The best order of 7 unequal ions on a ring

7 classical particles move on a circle of radius 1: 2 of kind A (charge q = 3), 2 of kind B (charge q = 4), 2 of kind C (charge q = 6) and 1 of kind D (charge q = 9). A pair at chord distance r adds qq′/r. Find the order in the ground state, and enclose its energy E₀.

Bounds, including the cost of other orders, are rounded outwards (lower ones down, upper ones up), and the closest rival's energy down and its slack up. Percentages come from the printed bounds.

Clusters first. Each pair is best off diametrically opposite, which gives AA 1 × 4.5, AB 4 × 6, AC 4 × 9, AD 2 × 13.5, BB 1 × 8, BC 4 × 12, BD 2 × 18, CC 1 × 18, CD 2 × 27. So E₀ ≥ 255.5. The sum of a triple's three such pair energies has the minimum (certified as below) AAB 19.019 (×2), AAC 25.733 (×2), AAD 35.587 (×1), ABB 23.051 (×2), ABC 30.938 (×8), ABD 42.503 (×4), ACC 41.122 (×2), ACD 56.052 (×4), BBC 36.823 (×2), BBD 50.162 (×1), BCC 48.317 (×2), BCD 65.133 (×4), CCD 82.851 (×1). Each pair lies in 5 triples, and dividing the total by 5 gives E₀ ≥ 291.79. The 35 clusters of 4, divided by 10, give 320.44. The 21 clusters of 5, divided by 10, give 344.39.

In a fixed cyclic order a pair's angle θ stays between 0 and 2π, and with r = 2 sin(θ/2) its energy has a second derivative of at least (1/8)qq′. Under shifts δ with Σqδ = 0, the pairs' Taylor terms ½ × (1/8)qq′(δ − δ′)² add up to (35/16)Σqδ², as Σq = 35. So trial angles with net torques G (per radian) bound their whole order by E ≥ E_trial − Σ (4/35)G²/q. Take ACBBCAD at 0, 48.55, 100.47, 145.53, 197.44, 246, 303 degrees. For each later particle, a row gives the distance, the pair energy and the torque on that particle, each calculated from the angles.
A₁ | 0.8222, 21.8915972, 24.2705 | 1.5373, 7.8056457, 3.2477 | 1.9102, 6.2820808, 0.9744 | 1.9769, 9.1052473, −0.6983 | 1.6773, 5.3656348, −1.7422 | 0.9543, 28.2924702, −26.0541
C₂ | 0.8755, 27.41331, 28.1527 | 1.4977, 16.0247837, 7.0913 | 1.9267, 18.6843425, 2.6005 | 1.9769, 9.1053692, −0.6987 | 1.5925, 33.9082653, −12.8806
B₃ | 0.7663, 20.8786181, 25.1654 | 1.4976, 16.0260215, 7.0931 | 1.9102, 6.2820808, 0.9744 | 1.9615, 18.3535972, −1.8279
B₄ | 0.8753, 27.4182245, 28.164 | 1.5373, 7.8056457, 3.2477 | 1.9615, 18.3535972, 1.8279
C₅ | 0.8224, 21.8873621, 24.2601 | 1.5926, 33.9060175, 12.8774
A₆ | 0.9543, 28.2924702, 26.0541
particle | G | slack
A₁ | 0.002 | 1.5×10⁻⁷
C₂ | 0.0053 | 5.4×10⁻⁷
B₃ | −0.0046 | 6.0×10⁻⁷
B₄ | −0.0085 | 2.1×10⁻⁶
C₅ | 0.0218 | 9.1×10⁻⁶
A₆ | −0.0128 | 6.2×10⁻⁶
D₇ | −0.0032 | 1.3×10⁻⁷
The rows' pair energies sum to 78.742676 + 105.1360707 + 61.5403176 + 53.5774674 + 55.7933796 + 28.2924702. The minimum for ACBBCAD is therefore in [383.082362, 383.082382].

trial for ACBBCAD | lower | upper | gap/E₀
equal spacing | 372 | 385 | 3.4%
equilibrium rounded to 5° | 381.1 | 383.4 | 0.60%
equilibrium rounded to 1° | 382.70 | 383.12 | 0.11%
equilibrium rounded to 0.1° | 383.08155 | 383.08251 | 0.00025%
Measured from the final upper bound, the cluster bounds leave 33%, 24%, 16% and 10%.

The closest rival, ABCBCAD, taken at 0, 41.53, 93.46, 145.69, 197.99, 246.6, 303.57, has the torques −0.0042, 0.0083, 0.0022, −0.0078, 0.0114, −0.0092, −0.0008, so it can't go below its energy less its slack, 383.083296 − 0.000011 = 383.083285. Certifying all 48 orders (up to rotation and reflection) at their equilibria, in interval arithmetic, took 0.1 s. The table has the lowest 14 and the highest two.
rank | order | spacings, each to the nearest degree | E, at least
1 | ACBBCAD | 49, 52, 45, 52, 49, 57, 57 | 383.0823798
2 | ABCBCAD | 42, 52, 52, 52, 49, 57, 56 | 383.083296
3 | ACACBBD | 49, 48, 48, 52, 46, 61, 57 | 383.1273
4 | ABDACBC | 41, 61, 57, 49, 52, 52, 47 | 383.1730
5 | ABCACBD | 42, 52, 48, 48, 53, 62, 56 | 383.1757
6 | ABCCBAD | 42, 52, 60, 52, 42, 56, 56 | 383.199
7 | ABBCCAD | 41, 45, 52, 60, 49, 57, 56 | 383.226
8 | ABCADBC | 41, 52, 49, 57, 62, 53, 47 | 383.240
9 | ABCBDAC | 41, 52, 53, 62, 57, 48, 47 | 383.242
10 | AACBCBD | 37, 47, 52, 52, 53, 62, 56 | 383.253
11 | ABDBCAC | 41, 61, 62, 53, 48, 48, 47 | 383.270
12 | ABCCABD | 42, 52, 60, 48, 41, 61, 56 | 383.280
13 | AACCBBD | 37, 48, 60, 52, 46, 61, 56 | 383.310
14 | ABBDACC | 41, 45, 61, 57, 49, 60, 47 | 383.329
47 | AABBCDC | 36, 40, 44, 52, 70, 70, 47 | 384.19
48 | AABCDCB | 36, 40, 52, 70, 70, 52, 40 | 384.30
The first equilibrium's energy is at most 383.0823799. So 383.0823798 ≤ E₀ ≤ 383.0823799, and the ground state is ACBBCAD. Any inequivalent order costs at least 0.00091 more, about 0.00024% of E₀.